Five pairs in 16 levels with a shell gap, with a repulsion that is offset near the Fermi level

A grain has 16 twofold levels at ε₁, …, ε₁₆ = 0, 1, 2, 3, 4, 7, 8, 9, 10, 11, 12, 13, 14, 15, 16, 17. With b_i† creating a pair in level i and n_i = b_i†b_i = 0 or 1, H = Σ 2ε_i n_i − Σ G_ij b_i†b_j, where G_ij = 0 if both i and j lie in 3…8, and −0.4 otherwise. Bound the lowest energy E of 10 electrons that are all paired (4,368 states).

Bounds are rounded outwards (lower ones down, upper ones up). Gaps come from the printed numbers.

The best single filling of five levels gives E ≤ 20 + 0.8 = 20.8. Second-order perturbation theory lowers that by 0.4²/11.6 + 0.4²/12.4 + 0.4²/13.6 + 0.4²/13.6 + … (46 terms) ≈ 0.359, to 20.441, which the bounds below show to be under E. ⟨H⟩ is linear in the positive matrix P_ij = ⟨b_i†b_j⟩ of trace 5, and a single pair's energies are ≥ 0.22, 2.21, 4.06, 6.00, …, so E ≥ 5·0.22 = 1.10. Yang's cap of 5·12/16 = 15/4 on P's eigenvalues gives E ≥ (15/4)·0.22 + (5/4)·2.21 ≥ 3.58.

Projected BCS gives E ≤ 20.54041 and diagonalization gives E ≤ 20.49390, a gain of 0.3061 on the single filling, and gaps are shares of that. Minimizing ⟨H⟩ under more and more conditions that every state obeys (⪰ 0 marks a Gram matrix) gives lower bounds:
(1) P ⪰ 0, ⟨n_i⟩ ≤ 1 and Σ⟨n_i⟩ = 5 (136 moments, 40 ms): E ≥ 16.47882, gap 1312%. This optimum has |P(1,2)| = 1.00, above √((1 − ⟨n₁⟩)(1 − ⟨n₂⟩)) = √((1 − 1.00)(1 − 1.00)), which (2) forbids.
(2) Holes, ⟨b_i b_j†⟩ ⪰ 0 (136 moments, 50 ms): E ≥ 20.49317, gap 0.24%.
(3) Positive density matrices for all 120 sets of two levels (256 moments, 0.3 s): E ≥ 20.49317, no gain to these digits.
(4) ⟨n_i n_j⟩ ⪰ 0 and Σ_j ⟨n_i n_j⟩ = 5⟨n_i⟩ (256 moments, 0.3 s): E ≥ 20.49317, no gain to these digits.
(5) The 32 matrices ⟨m b_i†b_j + (1 − m) b_j b_i†⟩ ⪰ 0, with m = n_k or 1 − n_k and i, j ≠ k (256 moments, 0.5 s): E ≥ 20.49317, no gain to these digits.
(6) Both halves of (5) separately, with Σ_(k≠i,j) ⟨n_k b_i†b_j⟩ = 4 P_ij for i ≠ j (1,936 moments, 5 s): E ≥ 20.49350, gap 0.13%.
At (5), dropping (2) gives 20.48497, (3) gives 20.49317 and (4) gives 20.49317.

Some of the moments at some of these optima (uncertified), beside the trial states':
optimum | (1) | (2) | (4) | projected BCS | diagonalization
⟨n₁⟩ | 1.00 | 1.00 | 1.00 | 1.00 | 1.00
⟨n₂⟩ | 1.00 | 1.00 | 1.00 | 1.00 | 1.00
⟨n₃⟩ | 1.00 | 1.00 | 1.00 | 1.00 | 1.00
⟨n₄⟩ | 1.00 | 1.00 | 1.00 | 1.00 | 1.00
⟨n₅⟩ | 0.96 | 1.00 | 1.00 | 1.00 | 1.00
⟨n₆⟩ | 0.02 | 0.002 | 0.002 | 0.0005 | 0.002
⟨n₇⟩ | 0.01 | 0.001 | 0.001 | 0.0004 | 0.001
⟨n₈⟩ | 0.01 | 0.001 | 0.001 | 0.0003 | 0.001
⟨n₉⟩ | 0.001 | 0.002 | 0.002 | 0.002 | 0.002
⟨n₁₆⟩ | 0.0003 | 0.0007 | 0.0007 | 0.0006 | 0.0007
P(5,1) | −0.98 | 0.001 | 0.001 | 0.002 | 0.001
P(5,4) | 0.98 | 0.003 | 0.003 | 0.002 | 0.003
P(5,6) | 0.12 | 0.01 | 0.01 | −0.01 | 0.01
P(5,7) | 0.10 | 0.01 | 0.01 | −0.01 | 0.01
P(5,16) | −0.02 | −0.01 | −0.01 | −0.01 | −0.01
P's top eigenvalue | 5.00 | 1.01 | 1.01 | 1.02 | 1.01

So E is 20.49350 to 20.49390, with the lower bound from step (6), whose own certificate isn't printed. Other sectors are bounded by separate runs of step (6) and of the trial states. With levels 5 and 6 blocked by single electrons (energy 4 + 7) and four pairs in the rest, the total is 23.57545 to 23.57561. Breaking that pair changes the energy by 3.08155 to 3.08211, against 3 without interaction. With levels 4 and 6 blocked by single electrons (energy 3 + 7) and four pairs in the rest, the total is 24.56976 to 24.56996. Breaking that pair changes the energy by 4.07586 to 4.07646, against 4 without interaction.